Making a bootstrap see the offset charge of a Cooper-pair box with Josephson energy −3 cos φ

An island has H = 4(n − g)² + V in units of e²/2C, with V = −3 cos φ and offset charge g = 0.1. The phase has period 2π, and n = −i d/dφ counts Cooper pairs, with no cut-off. Bound the ground energy E₀.

Bounds, including those on ε and the shift, are rounded outwards (lower ones down, upper ones up). Gaps and percentages come from the printed numbers.

The charging energy is 4n² − 0.8n + 0.04. With u = exp(iφ), n − g has the same commutators as n, so squares alone can't prove more than the ground energy at g = 0. But charges are integers, which makes P = n(n − 1) nonnegative.

The bound that ignores the offset is min ε, where ε is the local energy of any exp F at g = 0. Take
  F = 0.5 cos φ
  ∂F = −0.5 sin φ
  ε = −0.5 − cos φ + 0.5 cos 2φ
A sum of squares proves ε ≥ −1.26, so E₀ ≥ −1.26. With more harmonics,
  F = 0.6 cos φ − 0.03 cos 2φ
  ε = −0.7272 − 0.456 cos φ + 0.24 cos 2φ − 0.144 cos 3φ + 0.0072 cos 4φ
Now ε ≥ −1.09, so E₀ ≥ −1.09. On the charge states −1, 0, 1, 2,
  H = [4.84, −1.5, 0, 0; −1.5, 0.04, −1.5, 0; 0, −1.5, 3.24, −1.5; 0, 0, −1.5, 14.44],
and the vector (0.26, 1, 0.37, 0.04) gives E₀ ≤ −0.9124.

Level L imposes ⟨O†O⟩ ≥ 0 on products of up to L of V's exponentials, or up to L − 1 and one charge, and ⟨O†PO⟩ ≥ 0 on products of up to L − 1. The duals are checked exactly. The gap is the distance to the best upper bound, relative to the shift E₀(g) − E₀(0) ≈ 0.0170.

L | free moments | lower bound without P | with P | gap | seconds
1 | 5 | −1.238 | −1.238 | 19 | 0.02
2 | 11 | −0.965 | −0.957 | 2.2 | 0.02
3 | 17 | −0.9395 | −0.9235 | 0.22 | 0.03
4 | 23 | −0.93701 | −0.92005 | 0.015 | 0.05
5 | 29 | −0.936831 | −0.919805 | 0.0010 | 0.07
6 | 35 | −0.9368193 | −0.9197887 | 6.1×10⁻⁵ | 0.1
7 | 41 | −0.936818538 | −0.919787718 | 3.5×10⁻⁶ | 0.2

A trial state with |n| ≤ 30 gives E₀ ≤ −0.919787658. At g = 0, the last bound without P and a similar trial state put E₀(0) in [−0.936818538, −0.936818494], so the shift lies in [0.017030776, 0.017030880]. At level 2 the heaviest term with P is about 0.47 O†PO, with O ≈ 1 − 0.1u − 0.2u⁻¹, rounded to tenths and without any smaller terms.

kept at level 4 (selected cases) | lower bound | part of the full gain
no P | −0.93701 | 0%
only ⟨P⟩ ≥ 0 | −0.93701 | 0%
⟨O†PO⟩ with up to one exponential | −0.92743 | 56.5%
⟨O†PO⟩ with up to two exponentials | −0.92072 | 96.0%
everything | −0.92005 | 100%

The last optimum without P has ⟨n⟩ = g and ⟨n(n − 1)⟩ = 0.078, so ⟨P⟩ ≥ 0 by itself doesn't exclude it.

As the offset varies:

g | E₀, from level 4 and a trial state
0.2 | [−0.87335, −0.87314]
0.3 | [−0.810797, −0.810757]
0.4 | [−0.7556347, −0.7556270]
0.5 | [−0.7332678, −0.7332651]